Bose–Bose mixture on the stacked kagome lattice at filling 1/2 + 1/2

Each site of the infinite stacked kagome lattice (kagome layers directly above one another) holds any number of bosons a and b, with n = n_a + n_b. A site has 4 in-plane bonds and 2 interlayer bonds.
H = −Σ_in-plane K_ij − ¼ Σ_interlayer K_ij + Σ u_i, with K_ij = a_i†a_j + b_i†b_j + h.c. and u = 6n_a(n_a − 1) + 6n_b(n_b − 1) + 6n_a n_b.
Bound e, the lowest energy per site at mean density ⟨n_a⟩ = 1/2 and ⟨n_b⟩ = 1/2.

Bounds and percentage ranges are rounded outwards (lower ends down, upper ends up). Gaps and other percentages come from the printed numbers.

Anderson's bound writes H as a sum of overlapping cluster Hamiltonians h, each at least its lowest level. Single bonds need no chemical potential here. Each h conserves N = Σ n, so small N can be diagonalized (levels at or near the minimum are rounded down, to certified floors). For the tail of large N, h is bounded by a sum of one-site floors, since ±K_ij ≤ n_i + n_j, and minimizing over the composition gives u ≥ (9/2)n² − 6n.
An in-plane bond has h = −K₁₂ + (2/9)(u₁ + u₂). On |a, b⟩, |ab, 0⟩ (symmetrized) it is [0, −2; −2, 4/3]. For N = 0…3 the lowest levels, with their (N_a, N_b), are 0, −1 (1, 0), −1.4416 (1, 1), −0.809 (2, 1). For whole n the floor is n² − (7/3)n ≥ 0.7n − 31/15 on each end, so h ≥ 0.7N − 62/15, which is at least −1.3334 from N = 4 on.
An interlayer bond has 1/4 times the h of an in-plane bond.
So e ≥ 2 × (−1.4416) − 0.3604 ≥ −3.244.

Trial states bound e from above. The best Gutzwiller product of one-site states that was found has probabilities P(0), P(1), … ≈ 0.208, 0.597, 0.183, 0.012, <0.001, … with |⟨a⟩| = 0.63 and |⟨b⟩| = 0.63. From its unrounded amplitudes, on-site energy 1.7034 and hopping −3.5536 give e ≤ −1.850. Products of clusters of 2 sites, holding 1/4 of the in-plane bonds, give −1.873. Those of 3 sites, holding 1/2 of the in-plane bonds, give −1.905.

In the table, a cluster's bonds first have equal weights within a class, each with its share of its ends. Then each u, n_a, n_b and bond gets its own weight. The chemical potential is optimized for every entry. Sectors up to the listed N (lower for a row's smaller clusters) are certified one by one, on symmetric states, which hold the lowest level by Perron–Frobenius. Gaps from the reweighted bounds to −1.905 are relative to T = 3.57, the size of the hopping energy in the cluster product.
clusters | sites | N ≤ | states in the largest sector | e ≥ (equal) | e ≥ (reweighted) | gap | seconds
bonds | 2, 2 | 18 | 50 | −3.244 | −3.244 | 38% | 2
pairs of adjacent bonds of one class | 3, 3 | 7 | 78 | −2.659 | −2.641 | 21% | 0.6
triangles + interlayer bonds | 3, 2 | 7 | 28 | −2.693 | −2.684 | 22% | 0.2
4-rings | 4 | 8 | 313 | −2.865 | −2.865 | 27% | 0.4

Once averaged over the lattice's symmetries, a state has the same ⟨n⟩, ⟨u⟩ and ⟨K⟩ throughout each class, and reweighting exploits that. The optimum of the equally weighted pairs of adjacent bonds of one class has these uncertified averages:
part | averages | its best share of the class's u or K
α: 1 site of degree 2 | ⟨n⟩ = 1.00, ⟨u⟩ = 1.40 | 0.57
β: 2 sites of degree 1 | ⟨n⟩ = 1.00, ⟨u⟩ = 1.15 | 0.32
2 in-plane bonds α–β | ⟨K⟩ = 1.75 | 1.00
γ: 1 site of degree 2 | ⟨n⟩ = 1.00, ⟨u⟩ = 1.40 | 0.07
δ: 2 sites of degree 1 | ⟨n⟩ = 1.00, ⟨u⟩ = 1.15 | 0.04
2 interlayer bonds γ–δ | ⟨K⟩ = 1.75 | 1.00
After reweighting, ⟨u⟩ = 1.30 on sites, ⟨K⟩ = 1.75 on in-plane bonds and ⟨K⟩ = 1.75 on interlayer bonds. Leaving the weights of n or of u unoptimized gives −2.647 or −2.659. With all weights free, also making equivalent sites agree on every P(n) up to n = 4 gives −2.633. Thus −2.633 ≤ e ≤ −1.905, and the Gutzwiller bound is too high by 1.5% to 22% of T.

With the hopping scaled by s, using reweighted pairs of adjacent bonds of one class:
s | e ≥ | Gutzwiller e ≤
1/4 | −0.216 | 0.000
1/2 | −0.838 | −0.306
3/4 | −1.688 | −1.006
5/4 | −3.648 | −2.769
3/2 | −4.686 | −3.736
2 | −6.816 | −5.755
As e is concave in s, the true hopping energy at s = 1 is at least (−6.816 + 1.905)/1 = −4.911 and at most (−1.905 + 0.216)/0.75 = −2.252.